An off-centre donor in a parabolic well and a perpendicular magnetic field

The confinement has ω_z = 0.5, and B = 0.2 lies along z. In effective atomic units and without spin, H = ½(p + A)² + 0.125(z − 1)² − 1/r, with A = (−0.1y, 0.1x, 0). Enclose E, the lowest level with L_z = m = −2, in the 3D continuum.

Bounds, including intermediate ones, are rounded outwards (lower ones down, upper ones up). Gaps and percentages come from the printed numbers.

In this sector H = H₀ − 1/r with H₀ = ½p² + 0.005ρ² + 0.125z² − 0.25z − 0.075, where ρ² = x² + y². Its transverse frequency is 0.1. Its spectrum in the sector starts at E₀ = 3·0.1 + 0.5·0.5 − 0.2 = 0.35.

Dropping the harmonic terms leaves the Coulomb level n = 3, so E ≥ −1/18 − 0.2. By the diamagnetic inequality, 0.465(p + A)² − 1/r ≥ −0.5/0.93. The rest of H is at least 0.0731, so E ≥ −0.4646. The tangent 0.005ρ² ≥ 0.1519 − 1.155/ρ² turns |m| = 2 into 1.3 and n into 2.3, so dropping the well in z, E ≥ −0.1427. Giving 0.195p² to the attraction puts its level n = 3 at −(1/18)/0.39. Then H₀ − 0.195p² starts at 0.55·√0.61 − 0.2 ≥ 0.2295. Together, E ≥ 0.0870. From above, the trial function r² e^(−λr) with nℓ = 3d has ⟨H⟩ = 0.5λ² − (1/3)λ − 0.075 + 0.31/λ², and λ = 0.98 gives E ≤ 0.4014.

To prove E ≥ ε, show that H − ε has no negative eigenvalue. For a share t of the kinetic energy, write H − ε = [t(p² + λ²)/2 − 1/r] + W. The bracket is diagonal in the Sturmians, which are Coulomb functions with the common exponent λ and ⟨1/r⟩ = 1. Its entries are tλn − 1, with n = radial nodes + ℓ + 1, so only the first few are negative. If W ≥ 0, then W ≥ WP(PWP)⁻¹PW for any projector P (Aronszajn), and with P on a few Sturmians that leaves a finite matrix. For one function φ, with w = ⟨s, Wφ⟩ on each Sturmian s, the determinant changes sign, so that one negative eigenvalue is lifted, if ⟨φ, Wφ⟩ + Σw²/(tλn − 1) < 0. Sturmians left out of a table have w = 0.

Take t = 0.242, λ = 1.2 and ε = 0.104. Then H₀ − 0.121p² starts at 0.55·√0.758 − 0.2 ≥ 0.27884. That is at least ε + tλ²/2 = 0.27824, so W ≥ 0. For the single Sturmian φ with nℓ = 3d,
  Wφ = [2.7288/r − 0.899 + 0.005ρ² + 0.125z² − 0.25z]φ.
The table has each operator's element between s and φ at λ = 1. By scaling, w is their sum with the weights −0.899/1.2 ≈ −0.74917, 0.005/1.2³ ≈ 0.0028935, 0.125/1.2³ ≈ 0.072338 and −0.25/1.2² ≈ −0.17361, plus 2.7288 for s = φ.
s (nℓ) | overlap | ρ² | z² | z | w | tλn − 1 | w²/(tλn − 1)
3d | 3 | 36 | 6 | 0 | 1.019 | −0.1288 | −8.062
4d | −√6/2 | −18√6 | −3√6 | 0 | 0.2584 | 0.1616 | 0.4132
4f | 0 | 0 | 0 | 2√6 | −0.8505 | 0.1616 | 4.476
5d | 0 | 36√21/7 | 6√21/7 | 0 | 0.3523 | 0.452 | 0.2746
5f | 0 | 0 | 0 | −√3 | 0.3007 | 0.452 | 0.2000
5g | 0 | −30√7/7 | 30√7/7 | 0 | 0.7874 | 0.452 | 1.372
6d | 0 | −9√14/7 | −3√14/14 | 0 | −0.07192 | 0.7424 | 0.0070
6g | 0 | 3√70/7 | −3√70/7 | 0 | −0.2490 | 0.7424 | 0.08351
The last column and ⟨φ, Wφ⟩ = 1.019 add up to −0.22 < 0. That lifts the bracket's only negative entry, so E ≥ 0.104.

Now P takes all Sturmians with n ≤ N. The upper bound is Rayleigh–Ritz's in the same shells, with its own λ, and both are checked in interval arithmetic.
N | functions | λ | t | lower | upper | gap/binding | seconds, given λ
3 | 1 | 1.2 | 0.242 | 0.104 | 0.41 | 1.4 | 0.02
4 | 3 | 1 | 0.29 | 0.118 | 0.229 | 0.51 | 0.01
5 | 6 | 1.1 | 0.25 | 0.1244 | 0.200 | 0.35 | 0.01
7 | 15 | 1.1 | 0.245 | 0.1294 | 0.148 | 0.085 | 0.02
9 | 28 | 1.5 | 0.1553 | 0.13068 | 0.1353 | 0.021 | 0.02
12 | 55 | 1.5 | 0.155 | 0.131140 | 0.13148 | 0.0016 | 0.04
16 | 105 | 1.5 | 0.155 | 0.1312063 | 0.1312223 | 7.3e-5 | 0.1
22 | 210 | 1.5 | 0.1549 | 0.1312102 | 0.13121353 | 1.5e-5 | 0.4
30 | 406 | 2.5 | 0.064 | 0.13121347206 | 0.13121347297 | 4.2e-9 | 0.3
The binding energy obeys 0.21878652703 ≤ E₀ − E ≤ 0.21878652794, and relative gaps use its lower end. The earlier lower bounds fall short of the best upper one by 177% (free atom), 272% (diamagnetic inequality), 125% (tangent), 20% (shared kinetic energy) and 12% (one-function projection). For a host like ZnO (mass 0.27, permittivity 8) the energy unit is 115 meV, so this level lies about 25.2 meV below E₀ at 53.5 T.

Keeping only the lowest angular momenta, at N = 22 and the same λ, with t searched afresh:
max ℓ | its weight in ψ at N = 30 (uncertified) | lower | upper
2 | 0.7569 | 0.095 | 0.37
3 | 0.1338 | 0.1216 | 0.210
4 | 0.0555 | 0.1240 | 0.189
5 | 0.0397 | 0.1299 | 0.148
6 | 0.0039 | 0.1299 | 0.146

The best Ritz function's moments (uncertified), with the first trial's in brackets, are ⟨1/r⟩ ≈ 0.240 (0.327), ⟨ρ²⟩ ≈ 21.3 (12.5), ⟨z²⟩ ≈ 1.87 (2.08) and ⟨z⟩ ≈ 0.944 (0).

Other levels, bounded the same way:
sector | level | lower | upper | level − E ≥ | ≤
m = 0 | 1 | −0.32218 | −0.32214 | −0.45340 | −0.45335
m = −1 | 1 | 0.04607 | 0.04608 | −0.08515 | −0.08513
m = −3 | 1 | 0.17081 | 0.17082 | 0.03959 | 0.03961

Varying B:
B | E₀ | binding at least | at most
0.07 | 0.285 | 0.14687 | 0.14688
0.14 | 0.32 | 0.19020 | 0.19021
0.2 | 0.35 | 0.21878 | 0.21879
0.28 | 0.39 | 0.25017 | 0.25018